Matching powers in a factorization for a Morse-like well

(a) A particle on the line has H = −d²/dx² + V with V = 9e^(−4x) + 6e^(−3x) − 14e^(−2x) − (5/2)e^(−x) (ħ²/2m = 1). E₀ is its lowest energy. Choose the factorization so as to cancel as much of V as possible. Does it give E₀ exactly?
(b) As in (a), with V = 9e^(−4x) + 6e^(−3x) − 17e^(−2x) − (7/2)e^(−x).
(c) As in (a), with V = 9e^(−4x) + 6e^(−3x) − 23e^(−2x) − (11/2)e^(−x).

Bounds are rounded outwards (lower ones down, upper ones up). Gaps and percentages come from the rounded numbers as printed.

(a) Put y = e^(−x) > 0, so that y′ = −y and V = 9y⁴ + 6y³ − 14y² − 5y/2.

For real W(x), integrating ‖ψ′ + Wψ‖² by parts gives H = A†A + U, with A = d/dx + W and U = V + W′ − W². As A†A ≥ 0, E₀ ≥ inf U, and a number lies under U if the difference can be written with no negative term. Take W = ay² + by + k, and cancel the coefficients in U of
  y⁴: 9 − a² = 0, take a = −3
  y³: 6 − 2ab = 6b + 6 = 0, so b = −1
  y²: −2ak − b² − 2a − 14 = 6k − 9 = 0, so k = 3/2

With W = −3y² − y + 3/2,
  W′ = 6y² + y and W² = 9y⁴ + 6y³ − 8y² − 3y + 9/4
  U = 3y/2 − 9/4
  U + 9/4 = 3y/2 ≥ 0
so E₀ ≥ −9/4 = −2.25, though not with equality, as U isn't constant.

It pays to cancel less. For W = −3y² − 21y/25 + 31/25,
  W′ = 6y² + 21y/25 and W² = 9y⁴ + 126y³/25 − 4209y²/625 − 1302y/625 + 961/625
  U = 24y³/25 − 791y²/625 + 529y/1250 − 961/625
  U + 769/500 = 24y³/25 − 791y²/625 + 529y/1250 + 1/2500 = (24/25)y(y − 2/3)² + (9/625)(y − 1/6)² + y/750 ≥ 0
so E₀ ≥ −769/500 = −1.538.

Upper bound. The mean energy of any trial state is at least E₀. Take ψ = φ = y^(5/2) e^(−5y), so that ψ′/φ = 5y − 5/2. Averaging over the normalized φ², ⟨yⁿ⁺¹⟩/⟨yⁿ⟩ = (n + 5)/10, so ⟨y⟩ = 1/2, ⟨y²⟩ = 3/10, ⟨y³⟩ = 21/100 and ⟨y⁴⟩ = 21/125. Then
  kinetic = ⟨25y² − 25y + 25/4⟩ = 15/2 − 25/2 + 25/4 = 5/4
  potential = ⟨9y⁴ + 6y³ − 14y² − 5y/2⟩ = 189/125 + 63/50 − 21/5 − 5/4 = −1339/500
and E₀ ≤ 5/4 − 1339/500 = −357/250 = −1.428.

So −1.538 ≤ E₀ ≤ −1.428, a gap of 7.3% of the binding energy. Numerically (uncertified) E₀ ≈ −1.5048. On the same scale the lower bounds −2.250 and −1.538 miss it by 50% and 2.2%, and the upper by 5.1%.

(b) Put y = e^(−x) > 0, so that y′ = −y and V = 9y⁴ + 6y³ − 17y² − 7y/2.

Take W = ay² + by + k, and cancel the coefficients in U of
  y⁴: 9 − a² = 0, take a = −3
  y³: 6 − 2ab = 6b + 6 = 0, so b = −1
  y²: −2ak − b² − 2a − 17 = 6k − 12 = 0, so k = 2

With W = −3y² − y + 2,
  W′ = 6y² + y and W² = 9y⁴ + 6y³ − 11y² − 4y + 4
  U = 3y/2 − 4
  U + 4 = 3y/2 ≥ 0
so E₀ ≥ −4, though not with equality, as U isn't constant.

It pays to cancel less. For W = −3y² − 5y/6 + 7/4,
  W′ = 6y² + 5y/6 and W² = 9y⁴ + 5y³ − 353y²/36 − 35y/12 + 49/16
  U = y³ − 43y²/36 + y/4 − 49/16
  U + 47/15 = y³ − 43y²/36 + y/4 + 17/240 = y(y − 2/3)² + (5/36)(y − 7/10)² + 1/360 ≥ 0
so E₀ ≥ −47/15 > −3.134.

Upper bound. Take ψ = φ = y³ e^(−5y), so that ψ′/φ = 5y − 3. Averaging over the normalized φ², ⟨yⁿ⁺¹⟩/⟨yⁿ⟩ = (n + 6)/10, so ⟨y⟩ = 3/5, ⟨y²⟩ = 21/50, ⟨y³⟩ = 42/125 and ⟨y⁴⟩ = 189/625. Then
  kinetic = ⟨25y² − 30y + 9⟩ = 21/2 − 18 + 9 = 3/2
  potential = ⟨9y⁴ + 6y³ − 17y² − 7y/2⟩ = 1701/625 + 252/125 − 357/50 − 21/10 = −2814/625
and E₀ ≤ 3/2 − 2814/625 = −3753/1250 < −3.002.

So −3.134 ≤ E₀ ≤ −3.002, a gap of 4.3% of the binding energy. Numerically (uncertified) E₀ ≈ −3.0814. On the same scale the lower bounds −4.000 and −3.134 miss it by 30% and 1.7%, and the upper by 2.6%.

(c) Put y = e^(−x) > 0, so that y′ = −y and V = 9y⁴ + 6y³ − 23y² − 11y/2.

Take W = ay² + by + k, and cancel the coefficients in U of
  y⁴: 9 − a² = 0, take a = −3
  y³: 6 − 2ab = 6b + 6 = 0, so b = −1
  y²: −2ak − b² − 2a − 23 = 6k − 18 = 0, so k = 3

With W = −3y² − y + 3,
  W′ = 6y² + y and W² = 9y⁴ + 6y³ − 17y² − 6y + 9
  U = 3y/2 − 9
  U + 9 = 3y/2 ≥ 0
so E₀ ≥ −9, though not with equality, as U isn't constant.

It pays to cancel less. For W = −3y² − 9y/10 + 14/5,
  W′ = 6y² + 9y/10 and W² = 9y⁴ + 27y³/5 − 1599y²/100 − 126y/25 + 196/25
  U = 3y³/5 − 101y²/100 + 11y/25 − 196/25
  U + 196/25 = 3y³/5 − 101y²/100 + 11y/25 = (3/5)y(y − 101/120)² + 359y/24000 ≥ 0
so E₀ ≥ −196/25 = −7.84.

Upper bound. Take ψ = φ = y^(11/2) e^(−7y), so that ψ′/φ = 7y − 11/2. Averaging over the normalized φ², ⟨yⁿ⁺¹⟩/⟨yⁿ⟩ = (n + 11)/14, so ⟨y⟩ = 11/14, ⟨y²⟩ = 33/49, ⟨y³⟩ = 429/686 and ⟨y⁴⟩ = 429/686. Then
  kinetic = ⟨49y² − 77y + 121/4⟩ = 33 − 121/2 + 121/4 = 11/4
  potential = ⟨9y⁴ + 6y³ − 23y² − 11y/2⟩ = 3861/686 + 1287/343 − 759/49 − 121/28 = −14311/1372
and E₀ ≤ 11/4 − 14311/1372 = −5269/686 < −7.680.

A more flexible state does better. Take ψ = (1 − 5y/12)φ with φ = y^(9/2) e^(−5y), so that ψ′/φ = −25y²/12 + 175y/24 − 9/2. Averaging over the normalized φ², ⟨yⁿ⁺¹⟩/⟨yⁿ⟩ = (n + 9)/10, so ⟨y⟩ = 9/10, ⟨y²⟩ = 9/10, ⟨y³⟩ = 99/100, ⟨y⁴⟩ = 297/250, ⟨y⁵⟩ = 3861/2500 and ⟨y⁶⟩ = 27027/12500. Then
  norm = ⟨25y²/144 − 5y/6 + 1⟩ = 5/32 − 3/4 + 1 = 13/32
  kinetic = ⟨625y⁴/144 − 4375y³/144 + 41425y²/576 − 525y/8 + 81/4⟩ = 165/32 − 1925/64 + 8285/128 − 945/16 + 81/4 = 127/128
  potential = ⟨25y⁶/16 − 155y⁵/24 + y⁴/144 + 6973y³/288 − 221y²/12 − 11y/2⟩ = 27027/8000 − 39897/4000 + 33/4000 + 76703/3200 − 663/40 − 99/20 = −66287/16000
and E₀ ≤ (127/128 − 66287/16000)/(13/32) = −12603/1625 < −7.755.

So −7.840 ≤ E₀ ≤ −7.755, a gap of 1.5% of the zero-point energy (5.74). Numerically (uncertified) E₀ ≈ −7.7953. On the same scale the lower bounds −9.000 and −7.840 miss it by 21% and 0.78%, and the upper bounds −7.680 and −7.755 by 2.0% and 0.70%.